He₂³⁺ at a bond length of 6, lowest πu state: finding a lower bound with a short, complete proof

An electron moves around two fixed nuclei on the z axis: A, of charge 2, at z = −3, and B, of charge 2, at z = 3. Its distances are a from A and b from B. E is the lowest level with angular momentum 1 about the z axis. In atomic units, without the constant Coulomb energy between A and B,
  H = −∇²/2 + V, with V = −2/a − 2/b.
A large variational calculation gives a computed E, which guides the searches but is not used in the proofs. The task is to prove a lower bound without a basis set, and to find an upper bound.

Use the prolate spheroidal coordinates λ = (a + b)/6 and μ = (a − b)/6, and let p = λ² − μ², so that λ ≥ 1, −1 ≤ μ ≤ 1 and V = −4λ/(3p). The lowest state is unique and has no nodes beyond those that its symmetry forces, so it is χ times a function of λ and μ that is even in μ, where χ = x + iy. As ∇²χ = 0, ∇²(χf) = χΔf, where Δf = ∇²f + 2∇χ·∇f/χ. Then
  |∇λ|² = (λ² − 1)/(9p), |∇μ|² = (1 − μ²)/(9p), ∇λ·∇μ = 0, Δλ = 4λ/(9p), Δμ = −4μ/(9p).

The local energy of φ = χ exp(−S) is
  W = Hφ/φ = V + ΔS/2 − |∇S|²/2.
For any state ψ of this form, integration by parts gives ⟨ψ|H − W|ψ⟩ = ∫|∇ψ − ψ∇φ/φ|²/2 ≥ 0, so E ≥ inf W (Barta's inequality). Here S must be finite inside the region. It may have cusps, but no kink across a surface, which would add a delta function to W. To be checked by hand, the proof must be short, so allow at most 15 terms in the numerator of W minus a constant, as one fraction in λ and μ. Limits are for ε → 0⁺. Proved bounds are rounded outwards, the window comes from the printed bounds, and its percentage is rounded up.

A beam search adds simple terms to S one at a time, within that limit, with constants sized from the variational calculation. At each step it keeps up to three forms of S, judged by their gap to the computed E and the length of the numerator, and in all it tries about 25. The steps below retrace the start of the winning form, and show in hindsight that all but the last fall short of the final bound. Each new term is compared with others that are picked afterwards, from those that do clearly worse, or from the best few of those that are too long for the search.

Start with S = αλ, for which
  W = −α²(λ² − 1)/(18p) + 2(α − 6)λ/(9p).
A search over simple configurations finds a few that bound inf W from above.
  At λ = 1, μ = 1 − ε (at B), εW tends to C₁ = α/9 − 2/3, which must not be negative.
  At λ = 1/ε + 1, μ = 0 (far away, in the midplane), W tends to W₁ = −α²/18.
So inf W ≤ W₁ + 5C₁ = −α²/18 + 5α/9 − 10/3 = −35/18 − (α − 5)²/18. Whatever the coefficients, that is at most −1.9.

Some candidates for a term βf, with all the coefficients optimized (computed):
  f | terms in the numerator | best β | inf W
  ln(λ² + μ²) | 14 | no gain (meaning under about 1% of what is left to gain)
  μ⁶ | 8 | −0.78 | −1.11
  ln(1 + λ + μ) + ln(1 + λ − μ) | 16 | 7.4 | −1.06
  λ/(3 + λ) | 12 | no gain
  μ² | 5 | −1.6 | −0.90
The winning form has f = μ², for which Δf = 2(1 − 5μ²)/(9p), so that S = αλ + βμ² and
  W = β(1 − μ²)/(9p) − α²(λ² − 1)/(18p) + 2(α − 6)λ/(9p) − 4βμ²/(9p) − 2β²μ²(1 − μ²)/(9p).
A search over simple configurations finds a few that bound inf W from above.
  At λ = 1.5, μ = 2/3 (2.5 from B), W is W₁ = −α²/26 − 32β²/1053 + 12α/65 − 44β/585 − 72/65.
  At λ = 1, μ = 0.75 (between A and B, 0.75 from B), W is W₂ = −β²/8 + 32α/63 − 29β/63 − 64/21.
So inf W ≤ 7W₁/8 + W₂/8 = −7α²/208 − 2845β²/67392 + 1843α/8190 − 449β/3640 − 1843/1365, which is concave. Whatever the coefficients, that is at most −0.883.

Some candidates for a term γf, with all the coefficients optimized (computed):
  f | terms in the numerator | best γ | inf W
  ln(2 + μ) + ln(2 − μ) | 11 | −6.5 | −0.876
  λ/(1 + λ) | 14 | −1.3 | −0.890
  ln(λ² + μ²) | 17 | −0.41 | −0.887
  1/λ | 9 | 0.20 | −0.891
  ln(1 + λ + μ) + ln(1 + λ − μ) | 21 | −0.44 | −0.889
  μ⁶ | 9 | 0.13 | −0.882
The winning form has f = ln(2 + μ) + ln(2 − μ), for which Δf = (−4μ/(2 + μ) − (1 − μ²)/(2 + μ)² + 4μ/(2 − μ) − (1 − μ²)/(2 − μ)²)/(9p), so that S = αλ + βμ² + γ(ln(2 + μ) + ln(2 − μ)).
The winning form has one more term, μ⁶, which raises inf W to about −0.8629 (computed). But no short proof is found beyond this step, so stop here.
This step's optimum has α ≈ 3.46, β ≈ −3.50 and γ ≈ −6.54. To leave room to round the coefficients, aim for E ≥ −0.88. The best bound proved along the way is E ≥ −0.867, with S = 17λ/5 − 42μ²/5 − 123(ln(2 + μ) + ln(2 − μ))/5 − 2μ⁶/5, but its proof is not short enough to check by hand.

Round the coefficients to fractions one at a time, optimizing the rest again. Repeat with larger denominators, and keep the shortest proof found. With S = 3.48λ − 3.66μ² − 7(ln(2 + μ) + ln(2 − μ)),
  p(V + 0.88) = 22λ²/25 − 4λ/3 − 22μ²/25
  pΔS/2 = 58λ/75 − 61(1 − μ²)/150 + 122μ²/75 + 14μ/(9(2 + μ)) + 7(1 − μ²)/(18(2 + μ)²) − 14μ/(9(2 − μ)) + 7(1 − μ²)/(18(2 − μ)²)
  p|∇S|²/2 = 841(λ² − 1)/1250 + (1 − μ²)(−7.32μ − 7/(2 + μ) + 7/(2 − μ))²/18
The variables separate, as p(W + 0.88) = F + G with
  F = 841/1250 − 14λ/25 + 259λ²/1250
  G = −61(1 − μ²)/150 + 56μ²/75 + 14μ/(9(2 + μ)) + 7(1 − μ²)/(18(2 + μ)²) − 14μ/(9(2 − μ)) + 7(1 − μ²)/(18(2 − μ)²) − (1 − μ²)(−7.32μ − 7/(2 + μ) + 7/(2 − μ))²/18
Numerically, F is lowest near λ = 1.35, at 0.2944, and G near μ = 1.00, at −0.2904. As p > 0, it is enough to prove F ≥ 0.292 and G ≥ −0.292.
Clearing the denominators of F,
  N = 1250(F − 0.292) = 476 − 700λ + 259λ²
Put λ = 1 + v, with v ≥ 0. Then
  N = 35 − 182v + 259v²
    Its terms come closest to cancelling near v = 0.37, so try simple squares, including some that are small there, and choose among them by linear programming:
    = 19(3 − 8v)²/5 + 4/5 + 2v/5 + 79v²/5
Clearing the denominators of G,
  M = 11250(4 − μ²)²(0.292 + G) = 14360 − 94254μ² + 206896μ⁴ − 160326μ⁶ + 33489μ⁸
Using the symmetry, take 0 ≤ μ ≤ 1. Then
  M = 125(2 − 7μ² + 5μ⁴)²(32 + μ²)/2 + 20(1 − 3μ²)²(1 − μ²)(235 + 111μ²) + 1567(1 − μ²)⁵ + 93 + 11μ² + 16μ⁴ + 63μ⁶/2 + 9μ⁸ + 9μ¹⁰/2
In the final forms, every term is a product of squares and of factors that are nonnegative in the allowed ranges, so W ≥ −0.88 everywhere, and E ≥ −0.88.

For an upper bound, try ψ = χP exp(−S), with S = αλ and P a polynomial. With the parameters optimized (computed), a constant polynomial gives −0.7984.
For one more term in it, seven candidates are tried. The best, and a few of those that do clearly worse, would give:
  μ²: −0.8491
  λ²μ²: −0.8450
  λ: −0.7985
  λμ²: −0.8481
  λ³: −0.7985
Keep μ².
The other six are tried for the next term, and are listed in the same way:
  λ²: −0.8492
  μ⁴: −0.8530
  λμ²: −0.8491
  λ³: −0.8492
Keep μ⁴.

Take S = 24λ/7 and P = 4 + 9μ² + 9μ⁴. By the variational principle E ≤ ⟨WP² + |∇P|²/2⟩/⟨P²⟩, where ⟨X⟩ is the mean of X with weight |χ|² exp(−2S). Here
  W = V + ΔS/2 − |∇S|²/2 = 4(8 − 7λ − 8λ²)/(49p)
  P² = 16 + 72μ² + 153μ⁴ + 162μ⁶ + 81μ⁸
  |∇P|²/2 = 18(μ² + 3μ⁴ − 4μ⁸)/p
The volume element times |χ|² is proportional to (1 − μ²)(λ² − 1)(λ² − μ²), with μ from 0 to 1 and λ from 1 to ∞. Every integrand is then a polynomial times exp(−kλ), and the integrals Aₙ of λⁿ exp(−kλ) obey Aₙ = A₀ + nAₙ₋₁/k.
With the exact means, ⟨P²⟩ ≈ 45.674 and ⟨WP² + |∇P|²/2⟩ ≈ −38.957, which proves E ≤ −0.8529.

Together, −0.88 ≤ E ≤ −0.8529, a window of 0.0271. The continuum for this symmetry starts at 0, so the state is bound, and the window is at most 3.2% of its binding energy.